BeHe₃⁹⁺ as an irregular cluster: a two-sided bound from Temple's inequality, with the next level bounded by Sturmians

An electron moves around these fixed nuclei, with positions (x, y, z) in bohr:
  1: charge 4 at (−0.12, 0, 0)
  2: charge 2 at (0.18, −0.04, −0.03)
  3: charge 2 at (0.33, 0.19, −0.01)
  4: charge 2 at (0.46, −0.1, 0)
E is the ground-state energy. In atomic units, without the constant repulsion between the nuclei, H = −∇²/2 + V, where V is the sum over the nuclei of −(charge)/(distance from the nucleus). Write Δ for ∇².
A variational calculation with many Gaussians gives E ≈ −23.709 (computed). It guides the search, but the proof does not rely on it. The task is to bound E from both sides, without a basis set. Proved bounds are rounded outwards at each step, and the window comes from the printed bounds.

Let E₁ be the next level. On these states (H − E)(H − E₁) ≥ 0, as no level lies between. For a trial state with mean ⟨H⟩ < E₁ and variance σ² = ⟨H²⟩ − ⟨H⟩², that gives
  ⟨H⟩ − σ²/(E₁ − ⟨H⟩) ≤ E ≤ ⟨H⟩ (Temple's inequality).
E₁ may be replaced by a proved lower bound that is still above ⟨H⟩, but not by a variational estimate, which is too high. So first bound E₁ from below.

Let T = (k² − ∇²)/2. By the Birman–Schwinger principle, H has as many levels below −k²/2 as −kT⁻¹V has eigenvalues above k. For one nucleus of charge Z, that operator's eigenvalues are Z/n, and its eigenfunctions are the Sturmians of shell n, which are hydrogen-like orbitals that all have the exponent k. Keep the shells n ≤ N on each nucleus, and raise its other eigenvalues to Z/(N + 1). In the inner product ⟨f|T|g⟩, that gives
  −kT⁻¹V ≤ C + F,
where the number C is the sum of Z/(N + 1) over the nuclei, and F is the sum of Z(1/n − 1/(N + 1)) times the projection on each shell that is kept. F has finite rank, so its eigenvalues are those of a small matrix of the Sturmians' overlaps. These are polynomials times exponentials, such as (1 + kR) exp(−kR) for two 1s Sturmians a distance R apart. If C plus F's second largest eigenvalue on these states is at most k, then E₁ ≥ −k²/2. Here are the smallest such k, rounded up, as shells are added:
  N | size of the matrix | C | k | F's two largest eigenvalues | −k²/2, rounded down
  1 | 4 | 5.000 | 6.4 | 2.559, 1.396 | −20.5
  2 | 20 | 3.333 | 5.64 | 4.126, 2.300 | −16.0
  3 | 56 | 2.500 | 5.47 | 4.981, 2.965 | −15.0
At k = 5.47, the condition was verified in interval arithmetic, which proves E₁ ≥ −15.

Terms that are alike share a coefficient, and are written as sums:
  Σ is over all the nuclei
  Σ_A is over nucleus 1
  Σ_B is over nucleus 2
  Σ_C is over nucleus 3
  Σ_K is over the pair (1, 2), 0.30 apart
  Σ_L is over the pair (2, 3), 0.28 apart
  Σ_M is over the pair (2, 4), 0.29 apart
  Σ_N is over the pair (3, 4), 0.32 apart
Inside a sum, a is the electron's distance from the first nucleus and b from the second. So |∇a| = 1 and Δa = 2/a, and c = ∇a·∇b is the cosine of the angle between the directions to the two nuclei. Also r² = x² + y² + z².

Now take ψ = P, with P a combination of Slater-like functions, so that Hψ = VP − ΔP/2. The variance is the mean square of Hψ/ψ − ⟨H⟩, the deviation of the local energy. The tables of regions show where that is large, but do not steer the search. Each round scans a fixed list of functions, with exponents and constants sized from the variational calculation, skipping any that are nearly combinations of those in use. Of the candidates that do not raise ⟨H⟩ too far, it keeps the one that gives the least σ². The others shown are sampled afterwards, favouring a low σ² or ⟨H⟩ but leaving out near-ties with the one kept. These rounds are only computed, and the last state is then treated rigorously.

Using the computed E, draw an exponent at random near 0.9√(−2E), and round it. Start with equal orbitals on all the nuclei, P = Σ(exp(−6.5a)).
Then ⟨H⟩ ≈ −22.3 and σ² ≈ 180. Temple's correction is about 180/7.3 ≈ 25.

Round 1. The variance comes from these regions:
  region | probability | share of σ² | mean deviation there
  within 0.1 of nucleus 1 | 3% | 5% | 8
  within 0.1 of nucleus 2 | 4% | 20% | 13
  within 0.1 of nucleus 3 | 3% | 30% | 24
  within 0.1 of nucleus 4 | 3% | 33% | 28
  in between | 84% | 12% | −3
  over 0.5 from every nucleus | 3% | under 0.5% | −2.7
Some of the candidates have these Laplacians:
  f = Σ_A(a exp(−6.5a)), Δf = Σ_A((2/a − 26 + 42.25a) exp(−6.5a)).
  f = Σ_C(exp(−20a)), Δf = Σ_C((400 − 40/a) exp(−20a)).
  f = Σ_M((a − b)² exp(−3.25a − 3.25b)), Δf = Σ_M((4(a − b)/a − 6.5(a − b)²/a − 4(a − b)/b − 6.5(a − b)²/b + 4(1 − c) + 21.125(1 + c)(a − b)²) exp(−3.25a − 3.25b)).
  f = Σ_N((a + b) exp(−3.25a − 3.25b)), Δf = Σ_N((2/a − 6.5(a + b)/a + 2/b − 6.5(a + b)/b − 13(1 + c) + 21.125(1 + c)(a + b)) exp(−3.25a − 3.25b)).
  f = Σ_N(ab exp(−3.25a − 3.25b)), Δf = Σ_N((2a/b + 2b/a − 6.5a(2 + c) − 6.5b(2 + c) + 2c + 21.125ab(1 + c)) exp(−3.25a − 3.25b)).
  f = Σ_M((a + b) exp(−3.25a − 3.25b)), Δf = Σ_M((2/a − 6.5(a + b)/a + 2/b − 6.5(a + b)/b − 13(1 + c) + 21.125(1 + c)(a + b)) exp(−3.25a − 3.25b)).
  f = exp(−10√(0.2 + r²)), Δf = (100r²/(0.2 + r²) + 10r²/((0.2 + r²)√(0.2 + r²)) − 30/√(0.2 + r²)) exp(−10√(0.2 + r²)).
With the coefficients that minimize σ² for each of the 90 candidates, the results include:
  function | its coefficient | ⟨H⟩ | σ²
  Σ_A(a exp(−6.5a)) | 5.1 | −22.91 | 104
  Σ_C(exp(−20a)) | −0.28 | −22.44 | 135
  Σ_M((a − b)² exp(−3.25a − 3.25b)) | −11 | −22.35 | 111
  Σ_N((a + b) exp(−3.25a − 3.25b)) | 12 | −21.19 | 32.6
  Σ_N(ab exp(−3.25a − 3.25b)) | 26 | −21.55 | 37.5
  Σ_M((a + b) exp(−3.25a − 3.25b)) | 10 | −21.94 | 27.9
  exp(−10√(0.2 + r²)) | 130 | −23.44 | 41.0
Keep Σ_M((a + b) exp(−3.25a − 3.25b)). Rounded, P = Σ(exp(−6.5a)) + 10 Σ_M((a + b) exp(−3.25a − 3.25b)).
Then ⟨H⟩ ≈ −22.0 and σ² ≈ 28. Temple's correction is about 28/7.0 ≈ 4.0.

Round 2. The variance comes from these regions:
  region | probability | share of σ² | mean deviation there
  within 0.1 of nucleus 1 | 1% | 8% | −14
  within 0.1 of nucleus 2 | 3% | 5% | −4
  within 0.1 of nucleus 3 | 2% | 6% | 3
  within 0.1 of nucleus 4 | 2% | 8% | 5
  in between | 84% | 70% | −0.1
  over 0.5 from every nucleus | 8% | 3% | 2.8
Some of the candidates have these Laplacians:
  f = Σ_K(b exp(−6.5a)), Δf = Σ_K((2/b − 13b/a + 42.25b − 13c) exp(−6.5a)).
  f = Σ_N(a² exp(−6.5b)), Δf = Σ_N((6 − 13a²/b + 42.25a² − 26ac) exp(−6.5b)).
  f = Σ_K(exp(−3.25a − 3.25b)), Δf = Σ_K((−6.5/a − 6.5/b + 21.125(1 + c)) exp(−3.25a − 3.25b)).
  f = Σ_N(exp(−10a − 10b)), Δf = Σ_N((−20/a − 20/b + 200 + 200c) exp(−10a − 10b)).
  f = Σ_K(exp(−5.2a − 1.3b)), Δf = Σ_K((−10.4/a − 2.6/b + 1.69(17 + 8c)) exp(−5.2a − 1.3b)).
  f = Σ_B(exp(−6.5a)), Δf = Σ_B((42.25 − 13/a) exp(−6.5a)).
  f = Σ_B(a exp(−6.5a)), Δf = Σ_B((2/a − 26 + 42.25a) exp(−6.5a)).
With the coefficients that minimize σ² for each of the 89 candidates, the results include:
  function | its coefficient | ⟨H⟩ | σ²
  Σ_K(b exp(−6.5a)) | 0.88 | −22.07 | 27.5
  Σ_N(a² exp(−6.5b)) | −4.6 | −22.51 | 22.0
  Σ_K(exp(−3.25a − 3.25b)) | 4.8 | −23.12 | 17.9
  Σ_N(exp(−10a − 10b)) | no gain (meaning under about 1%)
  Σ_K(exp(−5.2a − 1.3b)) | 4.1 | −23.07 | 17.4
  Σ_B(exp(−6.5a)) | 0.22 | −21.99 | 27.4
  Σ_B(a exp(−6.5a)) | 2.2 | −22.17 | 26.5
Keep Σ_K(exp(−5.2a − 1.3b)). Rounded, P = Σ(exp(−6.5a)) + 10 Σ_M((a + b) exp(−3.25a − 3.25b)) + 4 Σ_K(exp(−5.2a − 1.3b)).
Then ⟨H⟩ ≈ −23.1 and σ² ≈ 17. Temple's correction is about 17/8.1 ≈ 2.1.

Round 3. The variance comes from these regions:
  region | probability | share of σ² | mean deviation there
  within 0.1 of nucleus 1 | 3% | 14% | 5
  within 0.1 of nucleus 2 | 3% | 7% | −5
  within 0.1 of nucleus 3 | 1% | 4% | within ±0.5
  within 0.1 of nucleus 4 | 2% | 7% | 3
  in between | 85% | 64% | −0.3
  over 0.5 from every nucleus | 6% | 4% | 2.7
Some of the candidates have these Laplacians:
  f = Σ_K(ab exp(−10a − 10b)), Δf = Σ_K((2a/b + 2b/a − 20a(2 + c) − 20b(2 + c) + 2c + 200ab(1 + c)) exp(−10a − 10b)).
  f = Σ_L(exp(−3.25a − 3.25b)), Δf = Σ_L((−6.5/a − 6.5/b + 21.125(1 + c)) exp(−3.25a − 3.25b)).
  f = exp(−6.5√(0.2 + r²)), Δf = (42.25r²/(0.2 + r²) + 6.5r²/((0.2 + r²)√(0.2 + r²)) − 19.5/√(0.2 + r²)) exp(−6.5√(0.2 + r²)).
  f = Σ_C(a² exp(−6.5a)), Δf = Σ_C((6 − 39a + 42.25a²) exp(−6.5a)).
  f = Σ_M((b − a) exp(−6.5b)), Δf = Σ_M((−2/a + 2/b − 26 + 13a/b − 42.25a + 42.25b + 13c) exp(−6.5b)).
  f = y² exp(−6.5√(0.2 + r²))/(0.2 + r²), Δf = (2/(0.2 + r²) − 45.5y²/((0.2 + r²)√(0.2 + r²)) − 14y²/(0.2 + r²)² + 42.25r²y²/(0.2 + r²)² + 32.5r²y²/((0.2 + r²)²√(0.2 + r²)) + 8r²y²/(0.2 + r²)³) exp(−6.5√(0.2 + r²)).
With the coefficients that minimize σ² for each of the 88 candidates, the results include:
  function | its coefficient | ⟨H⟩ | σ²
  Σ_K(ab exp(−10a − 10b)) | 160 | −23.20 | 15.4
  Σ_L(exp(−3.25a − 3.25b)) | 6.4 | −23.47 | 9.51
  exp(−6.5√(0.2 + r²)) | 22 | −23.37 | 8.68
  Σ_C(a² exp(−6.5a)) | no gain
  Σ_M((b − a) exp(−6.5b)) | 1.2 | −23.19 | 15.2
  y² exp(−6.5√(0.2 + r²))/(0.2 + r²) | no gain
Keep exp(−6.5√(0.2 + r²)). Rounded, P = Σ(exp(−6.5a)) + 4 Σ_M((a + b) exp(−3.25a − 3.25b)) + 5 Σ_K(exp(−5.2a − 1.3b)) + 20 exp(−6.5√(0.2 + r²)).
Then ⟨H⟩ ≈ −23.4 and σ² ≈ 8.8. Temple's correction is about 8.8/8.4 ≈ 1.0.

Round 4. The variance comes from these regions:
  region | probability | share of σ² | mean deviation there
  within 0.1 of nucleus 1 | 4% | 2% | 1.4
  within 0.1 of nucleus 2 | 3% | 13% | −6
  within 0.1 of nucleus 3 | 1% | 6% | −1
  within 0.1 of nucleus 4 | 1% | 11% | 4
  in between | 85% | 65% | within ±0.05
  over 0.5 from every nucleus | 6% | 3% | 2.1
Some of the candidates have these Laplacians:
  f = Σ_N((b² − a²) exp(−10b)), Δf = Σ_N((20a²/b − 60b − 100a² + 40ac + 100b²) exp(−10b)).
  f = Σ_M(a exp(−6.5b)), Δf = Σ_M((2/a − 13a/b + 42.25a − 13c) exp(−6.5b)).
  f = Σ_M(exp(−5.2a − 1.3b)), Δf = Σ_M((−10.4/a − 2.6/b + 1.69(17 + 8c)) exp(−5.2a − 1.3b)).
With the coefficients that minimize σ² for each of the 87 candidates, the results include:
  function | its coefficient | ⟨H⟩ | σ²
  Σ_L(exp(−3.25a − 3.25b)) | 4.9 | −23.58 | 3.95
  Σ_N((b² − a²) exp(−10b)) | 3.2 | −23.44 | 6.91
  Σ_M(a exp(−6.5b)) | −1.9 | −23.49 | 5.82
  Σ_M(exp(−5.2a − 1.3b)) | 1.7 | −23.46 | 5.79
Keep Σ_L(exp(−3.25a − 3.25b)). Rounded, P = Σ(exp(−6.5a)) + 5 Σ_M((a + b) exp(−3.25a − 3.25b)) + 9 Σ_K(exp(−5.2a − 1.3b)) + 30 exp(−6.5√(0.2 + r²)) + 5 Σ_L(exp(−3.25a − 3.25b)).
Then ⟨H⟩ ≈ −23.59 and σ² ≈ 4.0. Temple's correction is about 4.0/8.6 ≈ 0.47.

Round 5. The variance comes from these regions:
  region | probability | share of σ² | mean deviation there
  within 0.1 of nucleus 1 | 4% | 1% | 0.1
  within 0.1 of nucleus 2 | 3% | 6% | −2.0
  within 0.1 of nucleus 3 | 1% | 21% | 5
  within 0.1 of nucleus 4 | 1% | 11% | −6
  in between | 86% | 57% | −0.1
  over 0.5 from every nucleus | 5% | 4% | 1.8
Some of the candidates have these Laplacians:
  f = Σ_A(a² exp(−10a)), Δf = Σ_A((6 − 60a + 100a²) exp(−10a)).
  f = Σ_M(exp(−3.25a − 3.25b)), Δf = Σ_M((−6.5/a − 6.5/b + 21.125(1 + c)) exp(−3.25a − 3.25b)).
  f = Σ_M(exp(−3.25a − 6.5b)), Δf = Σ_M((−6.5/a − 13/b + 10.5625(5 + 4c)) exp(−3.25a − 6.5b)).
With the coefficients that minimize σ² for each of the 86 candidates, the results include:
  function | its coefficient | ⟨H⟩ | σ²
  Σ_A(a² exp(−10a)) | −25 | −23.586 | 3.84
  Σ_M(exp(−3.25a − 3.25b)) | 8.5 | −23.661 | 1.32
  Σ_K(exp(−3.25a − 3.25b)) | 1.9 | −23.595 | 3.63
  Σ_M(exp(−3.25a − 6.5b)) | 20 | −23.661 | 1.81
Keep Σ_M(exp(−3.25a − 3.25b)). Rounded, P = Σ(exp(−6.5a)) + 9 Σ_M((a + b) exp(−3.25a − 3.25b)) + 22 Σ_K(exp(−5.2a − 1.3b)) + 60 exp(−6.5√(0.2 + r²)) + 12 Σ_L(exp(−3.25a − 3.25b)) + 8 Σ_M(exp(−3.25a − 3.25b)).
Then ⟨H⟩ ≈ −23.66 and σ² ≈ 1.3. Temple's correction is about 1.3/8.7 ≈ 0.15.

Round 6. The variance comes from these regions:
  region | probability | share of σ² | mean deviation there
  within 0.1 of nucleus 1 | 4% | 2% | −0.2
  within 0.1 of nucleus 2 | 3% | 15% | 0.2
  within 0.1 of nucleus 3 | 1% | 2% | −0.2
  within 0.1 of nucleus 4 | 1% | 4% | −1.8
  in between | 86% | 68% | −0.1
  over 0.5 from every nucleus | 5% | 9% | 1.5
Some of the candidates have these Laplacians:
  f = Σ_K((a + b)² exp(−3.25a − 3.25b)), Δf = Σ_K((4(a + b)/a − 6.5(a + b)²/a + 4(a + b)/b − 6.5(a + b)²/b + 4(1 + c) − 26(1 + c)(a + b) + 21.125(1 + c)(a + b)²) exp(−3.25a − 3.25b)).
  f = Σ_L(exp(−3.25a − 3.25b)/(a + b)), Δf = Σ_L((−6.5/(a(a + b)) − 6.5/(b(a + b)) + 21.125(1 + c)/(a + b) − 2/(a(a + b)²) − 2/(b(a + b)²) + 13(1 + c)/(a + b)² + 4(1 + c)/(a + b)³) exp(−3.25a − 3.25b)).
  f = Σ_N(exp(−6.5a − 3.25b)), Δf = Σ_N((−13/a − 6.5/b + 10.5625(5 + 4c)) exp(−6.5a − 3.25b)).
With the coefficients that minimize σ² for each of the 85 candidates, the results include:
  function | its coefficient | ⟨H⟩ | σ²
  Σ_K((a + b)² exp(−3.25a − 3.25b)) | −8.3 | −23.680 | 0.939
  Σ_L(exp(−3.25a − 3.25b)/(a + b)) | −0.81 | −23.688 | 0.688
  Σ_N(exp(−6.5a − 3.25b)) | 1.0 | −23.661 | 1.30
  Σ_B(exp(−6.5a)) | −0.51 | −23.665 | 1.27
Keep Σ_L(exp(−3.25a − 3.25b)/(a + b)). Rounded, P = Σ(exp(−6.5a)) + 5 Σ_M((a + b) exp(−3.25a − 3.25b)) + 17 Σ_K(exp(−5.2a − 1.3b)) + 40 exp(−6.5√(0.2 + r²)) + 14 Σ_L(exp(−3.25a − 3.25b)) + 6 Σ_M(exp(−3.25a − 3.25b)) − 0.81 Σ_L(exp(−3.25a − 3.25b)/(a + b)).
Then ⟨H⟩ ≈ −23.691 and σ² ≈ 0.70. Temple's correction is about 0.70/8.7 ≈ 0.080.
One more round still finds a gain, but only six rounds were planned, so stop here.

For the last state kept, integration with interval arithmetic on boxes, with separate bounds at the nuclei and far away, gives −23.6963 ≤ ⟨H⟩ ≤ −23.6847 and σ² ≤ 0.714. Temple's correction is at most 0.714/8.68 ≤ 0.0823, which proves −23.7786 ≤ E ≤ −23.6847, a window of 0.094.